One electron on the bare nuclei of C₃H₆O (SMILES C/C=C/O)

The 10 nuclei of C₃H₆O are fixed by this idealized Z-matrix, in bohr and degrees:
C1
C2 C1 2.8
C3 C2 2.55 C1 123
O4 C3 2.6 C2 124 C1 180
H5 C1 2.05 C2 112 C3 0
H6 C1 2.05 C2 110 C3 120
H7 C1 2.05 C2 110 C3 −120
H8 C2 2.05 C1 116 H5 180
H9 C3 2.05 C2 125 C1 0
H10 O4 1.85 C3 109 C2 0
One nonrelativistic electron in ℝ³ has H = −½Δ − Σ Zᵢ/rᵢ in atomic units. We enclose the deepest levels of this ion, C₃H₆O³¹⁺.

Bounds are rounded outwards (lower ones down, upper ones up). Percentages come from the printed numbers.

Near a nucleus Z, the other 9 attract by Φ + U₁ + U₂ + …, where the multipole Uₗ has the angular mean square (Mₗrˡ)²/(2l+1), so M₁ is the field. Its 1s level should be near e = −Z²/2 − Φ. Distances are shown rounded, but all sums use them unrounded.
C1: Φ = 6/2.8 + 6/4.70 + 8/7.13 + 3×1/2.05 + 1/4.13 + 1/5.29 + 1/7.43 ≈ 6.569, so e ≈ −24.569. The fields, 0.77 from C2, 0.27 from C3, 0.24 from H5, 0.24 from H6 and 5 more, combine to M₁ = 1.01; M₂ = 0.241 and M₃ = 0.210.
C2: Φ = 6/2.8 + 6/2.55 + 8/4.55 + 1/4.04 + 2×1/3.996 + 1/2.05 + 1/4.09 + 1/4.64 ≈ 7.951, so e ≈ −25.951. The fields, 0.92 from C3, 0.77 from C1, 0.39 from O4, 0.24 from H8 and 5 more, combine to M₁ = 0.811; M₂ = 0.535 and M₃ = 0.243.
C3: Φ = 6/4.70 + 6/2.55 + 8/2.6 + 1/4.96 + 2×1/6.03 + 1/4.01 + 1/2.05 + 1/3.65 ≈ 8.250, so e ≈ −26.250. The fields, 1.2 from O4, 0.92 from C2, 0.27 from C1, 0.24 from H9 and 5 more, combine to M₁ = 0.847; M₂ = 0.629 and M₃ = 0.298.
O4: Φ = 6/7.13 + 6/4.55 + 6/2.6 + 1/7.56 + 2×1/8.29 + 1/5.08 + 1/3.84 + 1/1.85 ≈ 5.840, so e ≈ −37.840. The fields, 0.89 from C3, 0.29 from H10, 0.29 from C2, 0.12 from C1 and 5 more, combine to M₁ = 1.37; M₂ = 0.391 and M₃ = 0.189.

Cutting space into disjoint balls and their exterior, with Neumann conditions, lowers every level. For a nucleus alone in a ball of radius d, the slopes of hydrogen's regular s and p solutions at Zd give floors, in units of Z²: O (d = 1.1) has its first two levels above −0.501×64 and −0.151×64; C (d = 0.9) has its first two levels above −0.504×36 and −0.183×36; H (d = 0.6) has no level under −2.557. In C3's ball the others attract by at most Σ Z/(distance − 0.9) ≈ 6/3.80 + 6/1.65 + 8/1.7 + 1/4.06 + 2×1/5.13 + 1/3.11 + 1/1.15 + 1/2.75, which rounds up to 12.2. The exterior's potential is harmonic, so it is lowest on some ball's surface. For each ball, here are that attraction, the floors under its first two levels, and the floor under the potential on its surface.
ball | others | first | second | surface
C1 | 9.4 | −27.6 | −16.0 | −16.1
C2 | 11.5 | −29.7 | −18.1 | −18.2
C3 | 12.2 | −30.4 | −18.8 | −18.9
O4 | 9.2 | −41.3 | −18.9 | −16.5
H10 (the worst H) | 11.6 | −14.2 | – | −13.3
So at most 4 levels lie under ρ = −18.9, set by C3's surface, and the ground energy is at least −41.3, against −512 for the united atom.

With that count, Temple's lower bound lies about σ²/(−18.9 − e) under the energy of a trial function with variance σ². A plain 1s has σ² ≈ M₁²/Z² + 9M₂²/2Z⁴ + 45M₃²/Z⁶. The factor 1 + Σ Uₗ(1/(lZ²) + r/((l+1)Z)), over l ≤ L, cancels those multipoles and gains about 9M₁²/4Z⁴ + 15M₂²/2Z⁶ + 525M₃²/8Z⁸.
C1: σ² ≈ 1.01²/36 + 0.241²/288 + 0.210²/1037 ≈ 0.029, and with every remainder bounded it is at most 0.030, costing 0.030/5.67 = 0.0053. Polarizing gains 0.0018 + 9.3×10⁻⁶ + 1.7×10⁻⁶, and leaves σ² ≤ 0.00042, 0.00010, 4.4×10⁻⁵ for L = 1, 2, 3.
C2: σ² ≈ 0.811²/36 + 0.535²/288 + 0.243²/1037 ≈ 0.019, and with every remainder bounded it is at most 0.020, costing 0.020/7.05 = 0.0028. Polarizing gains 0.0011 + 4.6×10⁻⁵ + 2.3×10⁻⁶, and leaves σ² ≤ 0.0012, 0.00010, 2.4×10⁻⁵ for L = 1, 2, 3.
C3: σ² ≈ 0.847²/36 + 0.629²/288 + 0.298²/1037 ≈ 0.021, and with every remainder bounded it is at most 0.022, costing 0.022/7.35 = 0.0030. Polarizing gains 0.0012 + 6.4×10⁻⁵ + 3.5×10⁻⁶, and leaves σ² ≤ 0.0016, 0.00015, 2.9×10⁻⁵ for L = 1, 2, 3.
O4: σ² ≈ 1.37²/64 + 0.391²/910 + 0.189²/5825 ≈ 0.030, and with every remainder bounded it is at most 0.030, costing 0.030/18.9 = 0.0016. Polarizing gains 0.0010 + 4.4×10⁻⁶ + 1.4×10⁻⁷, and leaves σ² ≤ 0.00023, 1.7×10⁻⁵, 9.1×10⁻⁶ for L = 1, 2, 3.

Lehmann's method treats the 4 functions together: if (H−λ)(H−ρ) is negative on the span of m of them, m levels lie between λ and ρ. Terms between sites are bounded by Cauchy–Schwarz. This and Ritz's upper bounds take 0.4 s of interval arithmetic. The table has each level's enclosure without polarization, its widths before rounding as L grows, and the best enclosure.
level | near | L=0 | widths at L=1, 2, 3 | best | width/Φ
1 | O4 | [−37.8412, −37.8396] | 1×10⁻⁵, 8×10⁻⁷, 4×10⁻⁷ | [−37.8406497, −37.8406492] | 9×10⁻⁶%
2 | C3 | [−26.2532, −26.2501] | 0.0002, 2×10⁻⁵, 8×10⁻⁶ | [−26.251471, −26.251462] | 0.0001%
3 | C2 | [−25.9537, −25.9508] | 0.0002, 2×10⁻⁵, 6×10⁻⁶ | [−25.952049, −25.952042] | 9×10⁻⁵%
4 | C1 | [−24.5745, −24.5692] | 7×10⁻⁵, 2×10⁻⁵, 8×10⁻⁶ | [−24.571086, −24.571077] | 0.0001%

The C levels spread over at least 1.68, from C3 up to C1. To more digits C1's e is in [−24.5692783, −24.5692782], so level 4 lies between 0.00179 and 0.00181 below it. The balls' −41.3 was 9.1% too low.